Proving the ground-state spin of a seven-site cluster with 16 bonds as a hopping varies

The seven sites have one orbital each, and the 16 bonds are 1–2–…–7, 1–3, 1–4, 1–5, 1–6, 1–7, 2–5, 2–7, 3–6, 4–7 and 5–7. The Hamiltonian is H = −t Σ hᵢⱼ + U Σ nᵢ↑nᵢ↓, where hᵢⱼ = Σσ (c†ᵢσ cⱼσ + h.c.) hops along a bond. Here t = 1 and U = 8, so energies are in units of t.

Let H(λ) be this Hamiltonian with the hopping on 1–3 multiplied by λ. E(S) is the finite model's lowest energy with four electrons and total spin S. Which spin is lowest at each point of 0.2 ≤ λ ≤ 1.2?

Lower bounds are rounded down, intervals where the spin is proved are rounded inwards, and those that contain a crossing outwards. Percentages come from the printed intervals.

Values on a grid prove nothing in between, but each E is a minimum of functions linear in λ, and so is concave. It therefore lies above the chord through any two lower bounds, between their points, and below the straight line ⟨H(λ)⟩ of any one trial state, whose slope is that state's hopping energy on the scaled bonds per unit λ. The lower bounds below come from verified Cholesky factorizations (the numbers of multiplets are 196 for S = 0 and 210 for S = 1; 0.3 s in all), and the lines from the lowest state at each point, rounded upwards.

λ | E(0) ≥ | line above E(0) | E(1) ≥ | line above E(1) | other spins ≥
0.2 | −7.6816 | −7.6697 − 0.0592λ | −7.7083 | −7.7077 − 0.0025λ | −4.8493
0.5 | −7.7317 | −7.5934 − 0.2764λ | −7.7410 | −7.6318 − 0.2182λ | −4.8586
0.6 | −7.7630 | −7.5534 − 0.3491λ | −7.7665 | −7.5916 − 0.2914λ | −4.8781
0.65 | −7.7814 | −7.5311 − 0.3849λ | −7.7820 | −7.569 − 0.3274λ | −4.8907
0.7 | −7.8015 | −7.5073 − 0.42λ | −7.7993 | −7.5451 − 0.3629λ | −4.9052
0.8 | −7.8469 | −7.4564 − 0.488λ | −7.8390 | −7.4934 − 0.4318λ | −4.9394
0.95 | −7.9274 | −7.3735 − 0.5829λ | −7.9112 | −7.4091 − 0.5283λ | −5.0025
1.2 | −8.0907 | −7.2284 − 0.7184λ | −8.0612 | −7.2604 − 0.6672λ | −5.1338

The lines above E(1) from λ = 0.2 and 0.5 meet at λ ≈ 0.352, at a height of −7.7086. The nearest rival chord, under E(0), is at −7.7070 there and clears both ends too, so S = 1 on that whole interval. Between λ = 0.8 and 0.7, the chord under E(1) minus the line −7.4564 − 0.488λ above E(0) goes from 0.0078 to −0.0013, which gives S = 0 from 0.8 down to 0.715. The points were chosen one at a time, each near the middle of a long stretch that was still open. Using every interval's chords and the lines from its two ends, they decide this much:

point added | proved | share of the range left open
0.2 and 1.2 | S = 1 on (0.2, 0.26); S = 0 on (1.12, 1.2) | 86%
0.5 | S = 1 on (0.2, 0.53); S = 0 on (1.09, 1.2) | 56%
0.8 | S = 1 on (0.2, 0.55); S = 0 on (0.76, 0.91) and (1.03, 1.2) | 33%
0.7 | S = 1 on (0.2, 0.57); S = 0 on (0.69, 0.91) and (1.03, 1.2) | 24%
0.6 | S = 1 on (0.2, 0.63); S = 0 on (0.68, 0.91) and (1.03, 1.2) | 17%
0.95 | S = 1 on (0.2, 0.636); S = 0 on (0.679, 1.2) | 4.3%
0.65 | S = 1 on (0.2, 0.655); S = 0 on (0.669, 1.2) | 1.4%

The triplet and the singlet cross somewhere in 0.655 ≤ λ ≤ 0.669. At λ = 0.65 their lines' slopes are −0.3274 and −0.3849, so raising λ favours the singlet.